A rotating quantum dot: 5 spin-polarized electrons with angular momentum 20 at coupling 2

In the 2D continuum and in oscillator units, 5 spin-polarized electrons have H = Σ (pᵢ² + rᵢ²)/2 + Σ 2/rᵢⱼ, with ten pairs. Bound the lowest energy E with total angular momentum 20.

Final and intermediate bounds are rounded outwards (lower ones down, upper ones up), with their coefficients rounded in the safe direction. Gaps come from the printed bounds.

1. No repulsion. Angular momentum 20 takes at least 20 quanta, so E ≥ 20 + 5 = 25.

2. A tangent. 1/r is convex in r², so 1/r ≥ 3/(2d) − r²/(2d³) for any d > 0, which leaves a solvable oscillator. The sum of rᵢⱼ² is the particle number times the sum of squared distances from the centre of mass, so only the relative modes soften, to a frequency Ω. Here Ω² = 1 − 10/d³ and the constant is 30/d. The 20 quanta cost 1 each in the centre of mass and Ω < 1 otherwise, so with zero-point motion the oscillators give at least 1 + 24Ω. At and near the optimized d:
d = 3.3: Ω = √(1 − 10/3.3³) ≥ 0.8495 and E ≥ 1 + 24·0.8495 + 30/3.3 ≥ 30.478
d = 3.7: Ω = √(1 − 10/3.7³) ≥ 0.8958 and E ≥ 1 + 24·0.8958 + 30/3.7 ≥ 30.607
d = 4.6: Ω = √(1 − 10/4.6³) ≥ 0.9472 and E ≥ 1 + 24·0.9472 + 30/4.6 ≥ 30.254

3. A determinant. Fill the unit oscillator's orbitals, labelled by right and left circular quanta: (2,0) (3,0) (4,0) (5,0) (6,0) for all spins parallel. The pair distribution follows from the form factors ⟨a|e^(ik·r)|b⟩, quoted without e^(−x/2), where x = k²/2. Each mode contributes the Laguerre polynomial Lₙ(y) on the diagonal, and the squared modulus (m!/n!)y^(n−m)[Lₘ^(n−m)(y)]² between m < n quanta, with y = x/2. The squared form factors between different orbitals are 3x/2 − 3x²/2 + x³/2 − x⁴/16 + x⁵/384 for (2,0)(3,0); 3x²/4 − x³/2 + 11x⁴/96 − x⁵/96 + x⁶/3072 for (2,0)(4,0); 5x³/24 − 5x⁴/48 + 7x⁵/384 − x⁶/768 + x⁷/30720 for (2,0)(5,0); 5x⁴/128 − x⁵/64 + 17x⁶/7680 − x⁷/7680 + x⁸/368640 for (2,0)(6,0); 2x − 3x² + 13x³/8 − 19x⁴/48 + 3x⁵/64 − x⁶/384 + x⁷/18432 for (3,0)(4,0); 5x²/4 − 5x³/4 + 15x⁴/32 − x⁵/12 + 23x⁶/3072 − x⁷/3072 + x⁸/184320 for (3,0)(5,0); 5x³/12 − 5x⁴/16 + 23x⁵/256 − 29x⁶/2304 + 7x⁷/7680 − x⁸/30720 + x⁹/2211840 for (3,0)(6,0); 5x/2 − 5x² + 15x³/4 − 65x⁴/48 + 101x⁵/384 − 11x⁶/384 + x⁷/576 − x⁸/18432 + x⁹/1474560 for (4,0)(5,0); 15x²/8 − 5x³/2 + 125x⁴/96 − 11x⁵/32 + 13x⁶/256 − 5x⁷/1152 + 13x⁸/61440 − x⁹/184320 + x¹⁰/17694720 for (4,0)(6,0); 3x − 15x²/2 + 115x³/16 − 55x⁴/16 + 89x⁵/96 − 0.15x⁶ + 23x⁷/1536 − 17x⁸/18432 + 5x⁹/147456 − x¹⁰/1474560 + x¹¹/176947200 for (5,0)(6,0).
The diagonal form factors sum to 5 − 10x + 35x²/8 − 35x³/48 + 7x⁴/128 − 7x⁵/3840 + x⁶/46080, whose square is 25 − 100x + 575x²/4 − 2275x³/24 + 1645x⁴/48 − 959x⁵/128 + 67x⁶/64 − 443x⁷/4608 + 287x⁸/49152 − 511x⁹/2211840 + 7x¹⁰/1228800 − 7x¹¹/88473600 + x¹²/2123366400.
Exchange removes the sum of all squared moduli, 5 − 2x + 5x² − 107x³/24 + 151x⁴/64 − 479x⁵/640 + 1721x⁶/11520 − 443x⁷/23040 + 397x⁸/245760 − 97x⁹/1105920 + 131x¹⁰/44236800 − x¹¹/17694720 + x¹²/2123366400.
Halving the rest, Σ⟨e^(ik·rᵢⱼ)⟩ = (10 − 49x + 555x²/8 − 271x³/6 + 6127x⁴/384 − 3.371875x⁵ + 10339x⁶/23040 − 443x⁷/11520 + 173x⁸/81920 − 317x⁹/4423680 + 121x¹⁰/88473600 − x¹¹/88473600)e^(−x). By Fourier transformation, xʲe^(−x) adds to ⟨rˢ⟩ the Gaussian's value times (−s/2)(1 − s/2)…(j − 1 − s/2).
In Σ⟨1/rᵢⱼ⟩ the powers of x count as 1, 1/2, 3/4, 15/8, … times √(π/2), which gives (10 − 49/2 + 1665/32 − 1355/16 + 214445/2048 − 203931/2048 + 2388309/32768 − 1330329/32768 + 70135065/4194304 − 80915835/16777216 + 117366249/134217728 − 20369349/268435456)·√(π/2) ≤ 3.7119.
Its centre of mass isn't in the ground state, so the determinant is kept whole, with the oscillator energy 25, half of it kinetic.

4. The upper bound. Stretching that state by t gives ⟨H⟩ ≤ 25/(2t²) + 25t²/2 + 7.4238/t. At t = 1.07, E ≤ 32.168.

Result: 30.607 ≤ E ≤ 32.168. The gap is 21.8% of the trial energy's rise above step 1, 7.168.

The single tangent and the same determinant at other couplings, with gaps relative to the upper bound's rise above 25:
Coupling 0.4: 26.1478 ≤ 1 + 24·√(1 − 2/3.5³) + 6/3.5 ≤ E ≤ (25/2)(1.015² + 1/1.015²) + 1.48476/1.015 ≤ 26.4740, a gap of 22.1%
Coupling 1.2: 28.4037 ≤ 1 + 24·√(1 − 6/3.6³) + 18/3.6 ≤ E ≤ (25/2)(1.04² + 1/1.04²) + 4.45428/1.04 ≤ 29.3600, a gap of 21.9%
Coupling 3: 33.300 ≤ 1 + 24·√(1 − 15/3.8³) + 45/3.8 ≤ E ≤ (25/2)(1.1² + 1/1.1²) + 11.1357/1.1 ≤ 35.579, a gap of 21.5%
Coupling 5: 38.489 ≤ 1 + 24·√(1 − 25/3.95³) + 75/3.95 ≤ E ≤ (25/2)(1.17² + 1/1.17²) + 18.5595/1.17 ≤ 42.106, a gap of 21.1%
Coupling 10: 50.515 ≤ 1 + 24·√(1 − 50/4.4³) + 150/4.4 ≤ E ≤ (25/2)(1.3² + 1/1.3²) + 37.119/1.3 ≤ 57.075, a gap of 20.5%